A parabolic quantum dot with Rashba coupling in a magnetic field

An electron in the continuum plane has H = ½π² + ½r² + (σ_xπ_y − σ_yπ_x), with π = p + 0.75(−y, x) for a field B = 1.5, Pauli matrices σ and ħ = m = e = 1. Enclose E, the lowest level with J = L_z + σ_z/2 = −3/2.

Bounds, including intermediate ones, are rounded outwards (lower ones down, upper ones up). Relative gaps and percentages come from the printed numbers.

The Fock–Darwin frequencies are Ω = √(1 + 0.5625) = 1.25 and Ω ± B/2 = 2 and 0.5. With n₊ and n₋ circular quanta, L_z = n₊ − n₋ and the energy is 1.25 + 2n₊ + ½n₋. The coupling raises n₊ while turning ↑ to ↓, with the squared element (1·2)²(n₊ + 1)/1.25 = 3.2(n₊ + 1), and raises n₋ while turning ↓ to ↑, with 0.2(n₋ + 1). The sector is a chain with energies aᵢ and bonds bᵢ from i to i + 1:
i | n₊, n₋, spin | aᵢ | bᵢ²
0 | 0, 1, ↓ | 1.75 | 0.4
1 | 0, 2, ↑ | 2.25 | 3.2
2 | 1, 2, ↓ | 4.25 | 0.6
3 | 1, 3, ↑ | 4.75 | 6.4
4 | 2, 3, ↓ | 6.75 | 0.8
5 | 2, 4, ↑ | 7.25 | 9.6
6 | 3, 4, ↓ | 9.25 | 1
7 | 3, 5, ↑ | 9.75 | 12.8
8 | 4, 5, ↓ | 11.75 | 1.2
9 | 4, 6, ↑ | 12.25 | 16

Read as a gauge field, the coupling costs 1, and the diamagnetic inequality gives H ≥ 1 − 1 = 0. Completing a square on each mode instead leaves 1.25 − 1.6 for ↑ and 1.25 − 0.4 for ↓, so H ≥ −0.35.

Cutting the chain gives upper bounds. For lower bounds, Cauchy–Schwarz trades each bond b of the tail for shifts −w and −b²/w of its two sites. If the tail then stays above ε, there are at most as many levels below ε as negative pivots dᵢ = aᵢ − ε − bᵢ²/dᵢ₊₁.

Keep 4 sites, with w alternating between 1.3 and 0.16 from b₃ on. Site 4 becomes 6.75 − 0.16 − 6.4/1.3 ≥ 1.666, and site 5 becomes 7.25 − 1.3 − 0.8/0.16 ≥ 0.950. Every two sites these rise by 0.038 and 1.3. At ε = 0.820:
  d₃ = 3.93 − 1.3 ≈ 2.63
  d₂ = 3.43 − 0.6/2.63 ≈ 3.20186
  d₁ = 1.43 − 3.2/3.20186 ≈ 0.43058
  d₀ = 0.93 − 0.4/0.43058 ≈ 0.0010
With no negative pivots, E ≥ 0.820. The plain cut at ε = 0.834 has
  d₃ = 3.916
  d₂ = 3.416 − 0.6/3.916 ≈ 3.26278
  d₁ = 1.416 − 3.2/3.26278 ≈ 0.43524
  d₀ = 0.916 − 0.4/0.43524 ≈ −0.0030
With one negative pivot, E ≤ 0.834.

Keep 8 sites, with w alternating between 1.3 and 0.12 from b₇ on. Site 8 becomes 11.75 − 0.12 − 12.8/1.3 ≥ 1.78384615, and site 9 becomes 12.25 − 1.3 − 1.2/0.12 ≥ 0.95000000. Every two sites these rise by 0.038 and 0.83. At ε = 0.82294520:
  d₇ = 8.9270548 − 1.3 ≈ 7.6270548
  d₆ = 8.4270548 − 1/7.6270548 ≈ 8.29594259
  d₅ = 6.4270548 − 9.6/8.29594259 ≈ 5.269862607
  d₄ = 5.9270548 − 0.8/5.269862607 ≈ 5.7752481857
  d₃ = 3.9270548 − 6.4/5.7752481857 ≈ 2.8188773167
  d₂ = 3.4270548 − 0.6/2.8188773167 ≈ 3.21420410357
  d₁ = 1.4270548 − 3.2/3.21420410357 ≈ 0.4314739666
  d₀ = 0.9270548 − 0.4/0.4314739666 ≈ 0.000000027
With no negative pivots, E ≥ 0.82294520. The plain cut at ε = 0.82294540 has
  d₇ = 8.9270546
  d₆ = 8.4270546 − 1/8.9270546 ≈ 8.31503557
  d₅ = 6.4270546 − 9.6/8.31503557 ≈ 5.27251955
  d₄ = 5.9270546 − 0.8/5.27251955 ≈ 5.775324485
  d₃ = 3.9270546 − 6.4/5.775324485 ≈ 2.818891757
  d₂ = 3.4270546 − 0.6/2.818891757 ≈ 3.21420499394
  d₁ = 1.4270546 − 3.2/3.21420499394 ≈ 0.43147404243
  d₀ = 0.9270546 − 0.4/0.43147404243 ≈ −0.0000000097
With one negative pivot, E ≤ 0.82294540.

In exact arithmetic, with gaps relative to the oscillator energy 1.25:
sites | first w | lower | upper | relative gap | seconds
1 | 1.2 | 0.5 | 1.8 | 1.0 | 0.02
2 | 1.3 | 0.60 | 1.32 | 0.58 | 0.04
3 | 0.23 | 0.819 | 0.859 | 0.032 | 0.04
4 | 1.3 | 0.820 | 0.834 | 0.011 | 0.04
5 | 0.16 | 0.82292 | 0.82331 | 3.1e-4 | 0.04
6 | 1.3 | 0.822934 | 0.823013 | 6.3e-5 | 0.04
8 | 1.3 | 0.82294520 | 0.82294540 | 1.6e-7 | 0.04
10 | 1.3 | 0.82294522668 | 0.82294522694 | 2.1e-10 | 0.04

The eigenstate's weights on sites 0 to 7 are about 0.2581, 0.5545, 0.1718, 0.0130, 0.0025, 7.2e-5, 1.0e-5 and 1.7e-7 (uncertified). They give ⟨σ_z⟩ ≈ 0.135. Second-order perturbation theory from site 0 gives 1.75 − 0.4/0.5 ≈ 0.950, which is above the best upper bound by 10% of 1.25.

The lowest level at six values of J:
J | without the coupling | lower | upper
3/2 | 3.25 | 1.50595 | 1.50596
1/2 | 1.25 | 0.17899 | 0.17900
−1/2 | 1.25 | 0.47054 | 0.47055
−3/2 | 1.75 | 0.82294 | 0.82295
−5/2 | 2.25 | 1.20151 | 1.20152
−7/2 | 2.75 | 1.59572 | 1.59574
Of these, J = 1/2 is the lowest.